# Squares that vanish on the high-spin state: the three half-filled orbitals of NaC at 4.00 Å, taken as a quartet

NaC, with its nuclei 4.00 Å apart along z. We keep 3 electrons in 3 localized ROHF/cc-pVDZ orbitals of the quartet, and freeze the other 14. Half filled in the mean field: 1 = s(Na), 2 = px(C), 3 = py(C).

H = Σ h_pq E_pq + ½ Σ (pq|rs) (E_pq E_rs − δ_qr E_ps), where E_pq = a†_p↑ a_q↑ + a†_p↓ a_q↓. It is defined by these rounded integrals, in millihartree, with h_pq = h_qp and (pq|rs) = (qp|rs) = (rs|pq). Any others are zero.
h11 = −486, h22 = −1053, h33 = −1053
(11|11) = 213, (11|22) = 151, (11|33) = 151, (22|22) = 575, (22|33) = 517, (33|33) = 575
(12|12) = 2, (13|13) = 2, (23|23) = 29

Proved bounds are rounded outwards. Means, estimates and other approximate numbers below are rounded one at a time, so a list of them can miss its exact total in the last digit, and one that shows as zero may just be small.

The determinant |↑↑↑⟩, with every spin up, is the only one with its spin, so it is an exact eigenstate. Its energy is E₀ = −486 − 1053 − 1053 + 151 + 151 + 517 − 2 − 2 − 29 = −1806. Is it the lowest state of 3 electrons, and by how much? The aim is to decide that by writing H − E₀ as a sum of squares |A|² = A†A with nothing left over.

Diagonalizing in floating point finds no lower state, so try to prove that there is none.

## Which squares can appear

The squares must add up to zero in this state, so each A must annihilate it. Write E12 for E_pq with p = 1 and q = 2, n1 = E11 and T12 = E12 + E21. The state has no singlet pair to remove and no room to add one, so P_pp = a_p↓ a_p↑ and P_pq = a_q↓ a_p↑ + a_p↓ a_q↑ annihilate it, and so do their adjoints. No electron can move either, so E_pq − δ_pq annihilates it too. Operators that remove a triplet pair don't, so the repulsion of triplet pairs has to be disposed of in some other way. Between the pairs pq and rs it is (pr|qs) − (ps|qr), with the lower triangle
12: 149
13: 0, 149
23: 0, 0, 488

## Cancelling the triplet repulsion

Each electron has two partners, so for any symmetric matrix λ we may subtract λ(1) + λ(2) from the repulsion of every pair if we add 2 λ to h. With three orbitals, λ has just as many elements as the triplet matrix, and cancels it exactly. The diagonal needs λ_pp + λ_qq = (pp|qq) − (pq|pq), and the rest λ_pq = (pq|rr) − (pr|rq), where r is the third orbital:
λ11 = −95, λ22 = 244, λ33 = 244

What remains is H − E₀ = Σ M_xy P_x†P_y + f. Between the pairs pq and rs, M is half of (pr|qs) + (ps|qr) for the shifted repulsion:
P11: 403
P22: 2, 87
P33: 2, 29, 87
P12: 0, 0, 0, 2
P13: 0, 0, 0, 0, 2
P23: 0, 0, 0, 0, 0, 29
The one-electron part f vanishes in the high-spin state. With its highest level taken as zero, it is
f = 111 − 111 n1

## Paying for the one-electron part

Let N_s = Σ |P_pp|² + ½ Σ_{p<q} |P_pq|² count the singlet pairs. It equals (3.75 − S(S + 1))/2 for total spin S, and so does the same sum for the adjoints. Call the margin of a matrix the largest γ for which its quadratic form is still a sum of squares after subtracting γ N_s. It is the lowest eigenvalue between normalized pairs, which we round down and check exactly. M has the margin 4, but f favours pairing the electrons in its lowest eigenvectors, and has to be paid for first.

The squares of the adjoints supply one-electron terms. For different p, q and r,
P_pp P_pp† − P_pp† P_pp = 1 − n_p
P_pq P_pq† − P_pq† P_pq = 2 − n_p − n_q
P_pq P_pp† − P_pp† P_pq = −E_pq
P_rq P_rp† − P_rp† P_rq = −E_pq
So look for a symmetric Q with Σ Q_xy (P_y P_x† − P_x† P_y) = f, up to a multiple of the fixed number of electrons. Then what remains is Σ Q_xy P_y P_x† + Σ (M − Q)_xy P_x†P_y. The simplest solution pays for each level with its own P_pp, and for each hop with the P_pp of the lower of its two orbitals:
Q(P11, P11) = 111
Q has the margin 0 and M − Q has 4, so H − E₀ ≥ 4 N_s.

There are more unknowns than equations, so the other pairs can share the load. A numerical search for the largest total margin reaches about 4.0 (computed, not proved), and its rounded Q gains nothing over the simplest solution, so we keep the simplest one.

## Result

So it is proved that the multiplet with S = 3/2 is the only ground state of this Hamiltonian, as Hund's first rule would suggest, with the energy −1806 exactly, and that every other spin lies above it by at least the amount in the table. Only these orbitals take part, and they were optimized for one spin, so this doesn't settle the molecule's own spin.
The last column comes from diagonalizing in floating point, and isn't part of the proof.

| S | N_s | lower bound on its energy minus E₀ | computed |
| --- | --- | --- | --- |
| 1/2 | 1.5 | 6 | 6.0 |

# The same method for the three half-filled orbitals of LiAl⁻ at 1.70 Å, taken as a quartet

LiAl⁻, with its nuclei 1.70 Å apart along z. We keep 3 electrons in 3 localized ROHF/cc-pVDZ orbitals of the quartet, and freeze the other 14. Half filled in the mean field: 1 = πx(Li–Al), 2 = πy(Li–Al), 3 = σ′(Li–Al).

H = Σ h_pq E_pq + ½ Σ (pq|rs) (E_pq E_rs − δ_qr E_ps), where E_pq = a†_p↑ a_q↑ + a†_p↓ a_q↓. It is defined by these rounded integrals, in millihartree, with h_pq = h_qp and (pq|rs) = (qp|rs) = (rs|pq). Any others are zero.
h11 = −466, h22 = −466, h33 = −384
(11|11) = 262, (11|22) = 235, (11|33) = 196, (22|22) = 262, (22|33) = 196, (33|33) = 199
(12|12) = 14, (13|13) = 17, (23|23) = 17

The determinant |↑↑↑⟩, with every spin up, is the only one with its spin, so it is an exact eigenstate. Its energy is E₀ = −466 − 466 − 384 + 235 + 196 + 196 − 14 − 17 − 17 = −737. Is it the lowest state of 3 electrons, and by how much? The aim is to decide that by writing H − E₀ as a sum of squares |A|² = A†A with nothing left over.

Diagonalizing in floating point finds no lower state, so try to prove that there is none.

## Which squares can appear

The state has no singlet pair to remove and no room to add one, so P_pp = a_p↓ a_p↑ and P_pq = a_q↓ a_p↑ + a_p↓ a_q↑ annihilate it, and so do their adjoints. Operators that remove a triplet pair don't, so the repulsion of triplet pairs has to be disposed of in some other way. Between the pairs pq and rs it is (pr|qs) − (ps|qr), with the lower triangle
12: 221
13: 0, 179
23: 0, 0, 179

## Cancelling the triplet repulsion

Each electron has two partners, so for any symmetric matrix λ we may subtract λ(1) + λ(2) from the repulsion of every pair if we add 2 λ to h. The diagonal needs λ_pp + λ_qq = (pp|qq) − (pq|pq), and the rest λ_pq = (pq|rr) − (pr|rq), where r is the third orbital:
λ11 = 110.5, λ22 = 110.5, λ33 = 68.5

What remains is H − E₀ = Σ M_xy P_x†P_y + f. Between the pairs pq and rs, M is half of (pr|qs) + (ps|qr) for the shifted repulsion:
P11: 41
P22: 14, 41
P33: 17, 17, 62
P12: 0, 0, 0, 14
P13: 0, 0, 0, 0, 17
P23: 0, 0, 0, 0, 0, 17
The one-electron part f vanishes in the high-spin state. With its highest level taken as zero, it is
f = 2 − 2 n3

## Paying for the one-electron part

Let N_s = Σ |P_pp|² + ½ Σ_{p<q} |P_pq|² count the singlet pairs. It equals (3.75 − S(S + 1))/2 for total spin S, and so does the same sum for the adjoints. M has the margin 27, but f favours pairing the electrons in its lowest eigenvectors, and has to be paid for first.

The simplest solution pays for each level with its own P_pp, and for each hop with the P_pp of the lower of its two orbitals:
Q(P33, P33) = 2
Q has the margin 0 and M − Q has 27, so H − E₀ ≥ 27 N_s.

A numerical search for the largest total margin reaches about 27.0 (computed, not proved), and its rounded Q gains nothing over the simplest solution, so we keep the simplest one.

## Result

So it is proved that the multiplet with S = 3/2 is the only ground state of this Hamiltonian, as Hund's first rule would suggest, with the energy −737 exactly, and that every other spin lies above it by at least the amount in the table. Only these orbitals take part, and they were optimized for one spin, so this doesn't settle the molecule's own spin.
The last column comes from diagonalizing in floating point, and isn't part of the proof.

| S | N_s | lower bound on its energy minus E₀ | computed |
| --- | --- | --- | --- |
| 1/2 | 1.5 | 40.5 | 44.0 |

# The same method for the three half-filled orbitals of LiAl⁻ at 2.25 Å, taken as a quartet

LiAl⁻, with its nuclei 2.25 Å apart along z. We keep 3 electrons in 3 localized ROHF/cc-pVDZ orbitals of the quartet, and freeze the other 14. Half filled in the mean field: 1 = πx(Li–Al), 2 = πy(Li–Al), 3 = σ′(Li–Al).

H = Σ h_pq E_pq + ½ Σ (pq|rs) (E_pq E_rs − δ_qr E_ps), where E_pq = a†_p↑ a_q↑ + a†_p↓ a_q↓. It is defined by these rounded integrals, in millihartree, with h_pq = h_qp and (pq|rs) = (qp|rs) = (rs|pq). Any others are zero.
h11 = −411, h22 = −411, h33 = −410
(11|11) = 228, (11|22) = 205, (11|33) = 199, (22|22) = 228, (22|33) = 199, (33|33) = 211
(12|12) = 11, (13|13) = 17, (23|23) = 17

The determinant |↑↑↑⟩, with every spin up, is the only one with its spin, so it is an exact eigenstate. Its energy is E₀ = −411 − 411 − 410 + 205 + 199 + 199 − 11 − 17 − 17 = −674. Is it the lowest state of 3 electrons, and by how much? The aim is to decide that by writing H − E₀ as a sum of squares |A|² = A†A with nothing left over.

Diagonalizing in floating point finds no lower state, so try to prove that there is none.

## Which squares can appear

The state has no singlet pair to remove and no room to add one, so P_pp = a_p↓ a_p↑ and P_pq = a_q↓ a_p↑ + a_p↓ a_q↑ annihilate it, and so do their adjoints. Operators that remove a triplet pair don't, so the repulsion of triplet pairs has to be disposed of in some other way. Between the pairs pq and rs it is (pr|qs) − (ps|qr), with the lower triangle
12: 194
13: 0, 182
23: 0, 0, 182

## Cancelling the triplet repulsion

Each electron has two partners, so for any symmetric matrix λ we may subtract λ(1) + λ(2) from the repulsion of every pair if we add 2 λ to h. The diagonal needs λ_pp + λ_qq = (pp|qq) − (pq|pq), and the rest λ_pq = (pq|rr) − (pr|rq), where r is the third orbital:
λ11 = 97, λ22 = 97, λ33 = 85

What remains is H − E₀ = Σ M_xy P_x†P_y + f. Between the pairs pq and rs, M is half of (pr|qs) + (ps|qr) for the shifted repulsion:
P11: 34
P22: 11, 34
P33: 17, 17, 41
P12: 0, 0, 0, 11
P13: 0, 0, 0, 0, 17
P23: 0, 0, 0, 0, 0, 17
The one-electron part f vanishes in the high-spin state. With its highest level taken as zero, it is
f = 23 − 23 n3

## Paying for the one-electron part

Let N_s = Σ |P_pp|² + ½ Σ_{p<q} |P_pq|² count the singlet pairs. It equals (3.75 − S(S + 1))/2 for total spin S, and so does the same sum for the adjoints. M has the margin 18.8, but f favours pairing the electrons in its lowest eigenvectors, and has to be paid for first.

The simplest solution pays for each level with its own P_pp, and for each hop with the P_pp of the lower of its two orbitals:
Q(P33, P33) = 23
Q has the margin 0 and M − Q has 3.9, so H − E₀ ≥ 3.9 N_s.

A numerical search for the largest total margin reaches about 16.6 (computed, not proved), and its rounded Q is
Q(P11, P11) = 8, Q(P22, P22) = 8, Q(P33, P33) = 22, Q(P13, P13) = 9, Q(P23, P23) = 9, Q(P11, P22) = 8, Q(P11, P33) = 13, Q(P22, P33) = 13
Q has the margin 0 and M − Q has 16, so H − E₀ ≥ 16 N_s.

## Result

So it is proved that the multiplet with S = 3/2 is the only ground state of this Hamiltonian, as Hund's first rule would suggest, with the energy −674 exactly, and that every other spin lies above it by at least the amount in the table. Only these orbitals take part, and they were optimized for one spin, so this doesn't settle the molecule's own spin.
The last column comes from diagonalizing in floating point, and isn't part of the proof.

| S | N_s | lower bound on its energy minus E₀ | computed |
| --- | --- | --- | --- |
| 1/2 | 1.5 | 24 | 27.8 |

# The same method for the three half-filled orbitals of CrCl at 1.90 Å, taken as a quartet

CrCl, with its nuclei 1.90 Å apart along z. We keep 3 electrons in 3 localized ROHF/def2-SVP orbitals of the quartet, and freeze the other 38. Half filled in the mean field: 1 = dxy(Cr), 2 = dx²−y²(Cr), 3 = dyz(Cr).

H = Σ h_pq E_pq + ½ Σ (pq|rs) (E_pq E_rs − δ_qr E_ps), where E_pq = a†_p↑ a_q↑ + a†_p↓ a_q↓. It is defined by these rounded integrals, in millihartree, with h_pq = h_qp and (pq|rs) = (qp|rs) = (rs|pq). Any others are zero.
h11 = −1879, h22 = −1865, h33 = −1823
(11|11) = 780, (11|22) = 737, (11|33) = 709, (22|22) = 761, (22|33) = 705, (33|33) = 757
(12|12) = 17, (13|13) = 29, (23|23) = 29

The determinant |↑↑↑⟩, with every spin up, is the only one with its spin, so it is an exact eigenstate. Its energy is E₀ = −1879 − 1865 − 1823 + 737 + 709 + 705 − 17 − 29 − 29 = −3491. Is it the lowest state of 3 electrons, and by how much? The aim is to decide that by writing H − E₀ as a sum of squares |A|² = A†A with nothing left over.

Diagonalizing in floating point finds no lower state, so try to prove that there is none.

## Which squares can appear

The state has no singlet pair to remove and no room to add one, so P_pp = a_p↓ a_p↑ and P_pq = a_q↓ a_p↑ + a_p↓ a_q↑ annihilate it, and so do their adjoints. Operators that remove a triplet pair don't, so the repulsion of triplet pairs has to be disposed of in some other way. Between the pairs pq and rs it is (pr|qs) − (ps|qr), with the lower triangle
12: 720
13: 0, 680
23: 0, 0, 676

## Cancelling the triplet repulsion

Each electron has two partners, so for any symmetric matrix λ we may subtract λ(1) + λ(2) from the repulsion of every pair if we add 2 λ to h. The diagonal needs λ_pp + λ_qq = (pp|qq) − (pq|pq), and the rest λ_pq = (pq|rr) − (pr|rq), where r is the third orbital:
λ11 = 362, λ22 = 358, λ33 = 318

What remains is H − E₀ = Σ M_xy P_x†P_y + f. Between the pairs pq and rs, M is half of (pr|qs) + (ps|qr) for the shifted repulsion:
P11: 56
P22: 17, 45
P33: 29, 29, 121
P12: 0, 0, 0, 17
P13: 0, 0, 0, 0, 29
P23: 0, 0, 0, 0, 0, 29
The one-electron part f vanishes in the high-spin state. With its highest level taken as zero, it is
f = 44 − 6 n1 − 38 n3

## Paying for the one-electron part

Let N_s = Σ |P_pp|² + ½ Σ_{p<q} |P_pq|² count the singlet pairs. It equals (3.75 − S(S + 1))/2 for total spin S, and so does the same sum for the adjoints. M has the margin 31.7, but f favours pairing the electrons in its lowest eigenvectors, and has to be paid for first.

The simplest solution pays for each level with its own P_pp, and for each hop with the P_pp of the lower of its two orbitals:
Q(P11, P11) = 6, Q(P33, P33) = 38
Q has the margin 0 and M − Q has 29, so H − E₀ ≥ 29 N_s.

A numerical search for the largest total margin reaches about 31.7 (computed, not proved), and its rounded Q is
Q(P22, P22) = 1, Q(P33, P33) = 32, Q(P13, P13) = 7, Q(P22, P33) = 5
Q has the margin 0 and M − Q has 31.5, so H − E₀ ≥ 31.5 N_s.

## Result

So it is proved that the multiplet with S = 3/2 is the only ground state of this Hamiltonian, as Hund's first rule would suggest, with the energy −3491 exactly, and that every other spin lies above it by at least the amount in the table. Only these orbitals take part, and they were optimized for one spin, so this doesn't settle the molecule's own spin.
The last column comes from diagonalizing in floating point, and isn't part of the proof.

| S | N_s | lower bound on its energy minus E₀ | computed |
| --- | --- | --- | --- |
| 1/2 | 1.5 | 47.25 | 62.5 |

# The same method for the three half-filled orbitals of CrCl at 2.55 Å, taken as a quartet

CrCl, with its nuclei 2.55 Å apart along z. We keep 3 electrons in 3 localized ROHF/def2-SVP orbitals of the quartet, and freeze the other 38. Half filled in the mean field: 1 = dxy(Cr), 2 = d′(Cr), 3 = dyz(Cr).

H = Σ h_pq E_pq + ½ Σ (pq|rs) (E_pq E_rs − δ_qr E_ps), where E_pq = a†_p↑ a_q↑ + a†_p↓ a_q↓. It is defined by these rounded integrals, in millihartree, with h_pq = h_qp and (pq|rs) = (qp|rs) = (rs|pq). Any others are zero.
h11 = −1787, h22 = −1785, h33 = −1775
(11|11) = 755, (11|22) = 707, (11|33) = 695, (22|22) = 735, (22|33) = 700, (33|33) = 750
(12|12) = 20, (13|13) = 29, (23|23) = 22

The determinant |↑↑↑⟩, with every spin up, is the only one with its spin, so it is an exact eigenstate. Its energy is E₀ = −1787 − 1785 − 1775 + 707 + 695 + 700 − 20 − 29 − 22 = −3316. Is it the lowest state of 3 electrons, and by how much? The aim is to decide that by writing H − E₀ as a sum of squares |A|² = A†A with nothing left over.

Diagonalizing in floating point finds no lower state, so try to prove that there is none.

## Which squares can appear

The state has no singlet pair to remove and no room to add one, so P_pp = a_p↓ a_p↑ and P_pq = a_q↓ a_p↑ + a_p↓ a_q↑ annihilate it, and so do their adjoints. Operators that remove a triplet pair don't, so the repulsion of triplet pairs has to be disposed of in some other way. Between the pairs pq and rs it is (pr|qs) − (ps|qr), with the lower triangle
12: 687
13: 0, 666
23: 0, 0, 678

## Cancelling the triplet repulsion

Each electron has two partners, so for any symmetric matrix λ we may subtract λ(1) + λ(2) from the repulsion of every pair if we add 2 λ to h. The diagonal needs λ_pp + λ_qq = (pp|qq) − (pq|pq), and the rest λ_pq = (pq|rr) − (pr|rq), where r is the third orbital:
λ11 = 337.5, λ22 = 349.5, λ33 = 328.5

What remains is H − E₀ = Σ M_xy P_x†P_y + f. Between the pairs pq and rs, M is half of (pr|qs) + (ps|qr) for the shifted repulsion:
P11: 80
P22: 20, 36
P33: 29, 22, 93
P12: 0, 0, 0, 20
P13: 0, 0, 0, 0, 29
P23: 0, 0, 0, 0, 0, 22
The one-electron part f vanishes in the high-spin state. With its highest level taken as zero, it is
f = 58 − 26 n1 − 32 n3

## Paying for the one-electron part

Let N_s = Σ |P_pp|² + ½ Σ_{p<q} |P_pq|² count the singlet pairs. It equals (3.75 − S(S + 1))/2 for total spin S, and so does the same sum for the adjoints. M has the margin 26.1, but f favours pairing the electrons in its lowest eigenvectors, and has to be paid for first.

The simplest solution pays for each level with its own P_pp, and for each hop with the P_pp of the lower of its two orbitals:
Q(P11, P11) = 26, Q(P33, P33) = 32
Q has the margin 0 and M − Q has 22.2, so H − E₀ ≥ 22.2 N_s.

A numerical search for the largest total margin reaches about 26.1 (computed, not proved), and its rounded Q is
Q(P11, P11) = 12, Q(P22, P22) = 2, Q(P33, P33) = 18, Q(P13, P13) = 16, Q(P11, P22) = 3, Q(P22, P33) = 4
Q has the margin 0 and M − Q has 25.7, so H − E₀ ≥ 25.7 N_s.

## Result

So it is proved that the multiplet with S = 3/2 is the only ground state of this Hamiltonian, as Hund's first rule would suggest, with the energy −3316 exactly, and that every other spin lies above it by at least the amount in the table. Only these orbitals take part, and they were optimized for one spin, so this doesn't settle the molecule's own spin.
The last column comes from diagonalizing in floating point, and isn't part of the proof.

| S | N_s | lower bound on its energy minus E₀ | computed |
| --- | --- | --- | --- |
| 1/2 | 1.5 | 38.55 | 62.8 |

# The same method for the three half-filled orbitals of CrCl at 3.70 Å, taken as a quartet

CrCl, with its nuclei 3.70 Å apart along z. We keep 3 electrons in 3 localized ROHF/def2-SVP orbitals of the quartet, and freeze the other 38. Half filled in the mean field: 1 = dxy(Cr), 2 = d′(Cr), 3 = dyz(Cr).

H = Σ h_pq E_pq + ½ Σ (pq|rs) (E_pq E_rs − δ_qr E_ps), where E_pq = a†_p↑ a_q↑ + a†_p↓ a_q↓. It is defined by these rounded integrals, in millihartree, with h_pq = h_qp and (pq|rs) = (qp|rs) = (rs|pq). Any others are zero.
h11 = −1816, h22 = −1836, h33 = −1821
(11|11) = 747, (11|22) = 704, (11|33) = 691, (22|22) = 743, (22|33) = 706, (33|33) = 748
(12|12) = 21, (13|13) = 28, (23|23) = 20

The determinant |↑↑↑⟩, with every spin up, is the only one with its spin, so it is an exact eigenstate. Its energy is E₀ = −1816 − 1836 − 1821 + 704 + 691 + 706 − 21 − 28 − 20 = −3441. Is it the lowest state of 3 electrons, and by how much? The aim is to decide that by writing H − E₀ as a sum of squares |A|² = A†A with nothing left over.

Diagonalizing in floating point finds no lower state, so try to prove that there is none.

## Which squares can appear

The state has no singlet pair to remove and no room to add one, so P_pp = a_p↓ a_p↑ and P_pq = a_q↓ a_p↑ + a_p↓ a_q↑ annihilate it, and so do their adjoints. Operators that remove a triplet pair don't, so the repulsion of triplet pairs has to be disposed of in some other way. Between the pairs pq and rs it is (pr|qs) − (ps|qr), with the lower triangle
12: 683
13: 0, 663
23: 0, 0, 686

## Cancelling the triplet repulsion

Each electron has two partners, so for any symmetric matrix λ we may subtract λ(1) + λ(2) from the repulsion of every pair if we add 2 λ to h. The diagonal needs λ_pp + λ_qq = (pp|qq) − (pq|pq), and the rest λ_pq = (pq|rr) − (pr|rq), where r is the third orbital:
λ11 = 330, λ22 = 353, λ33 = 333

What remains is H − E₀ = Σ M_xy P_x†P_y + f. Between the pairs pq and rs, M is half of (pr|qs) + (ps|qr) for the shifted repulsion:
P11: 87
P22: 21, 37
P33: 28, 20, 82
P12: 0, 0, 0, 21
P13: 0, 0, 0, 0, 28
P23: 0, 0, 0, 0, 0, 20
The one-electron part f vanishes in the high-spin state. With its highest level taken as zero, it is
f = 51 − 26 n1 − 25 n3

## Paying for the one-electron part

Let N_s = Σ |P_pp|² + ½ Σ_{p<q} |P_pq|² count the singlet pairs. It equals (3.75 − S(S + 1))/2 for total spin S, and so does the same sum for the adjoints. M has the margin 27.1, but f favours pairing the electrons in its lowest eigenvectors, and has to be paid for first.

The simplest solution pays for each level with its own P_pp, and for each hop with the P_pp of the lower of its two orbitals:
Q(P11, P11) = 26, Q(P33, P33) = 25
Q has the margin 0 and M − Q has 23.7, so H − E₀ ≥ 23.7 N_s.

A numerical search for the largest total margin reaches about 27.2 (computed, not proved), and its rounded Q is
Q(P11, P11) = 13, Q(P22, P22) = 1, Q(P33, P33) = 12, Q(P13, P13) = 14, Q(P11, P22) = 3, Q(P22, P33) = 3
Q has the margin −0.4 and M − Q has 27.5, so H − E₀ ≥ 27.1 N_s.

## Result

So it is proved that the multiplet with S = 3/2 is the only ground state of this Hamiltonian, as Hund's first rule would suggest, with the energy −3441 exactly, and that every other spin lies above it by at least the amount in the table. Only these orbitals take part, and they were optimized for one spin, so this doesn't settle the molecule's own spin.
The last column comes from diagonalizing in floating point, and isn't part of the proof.

| S | N_s | lower bound on its energy minus E₀ | computed |
| --- | --- | --- | --- |
| 1/2 | 1.5 | 40.65 | 61.5 |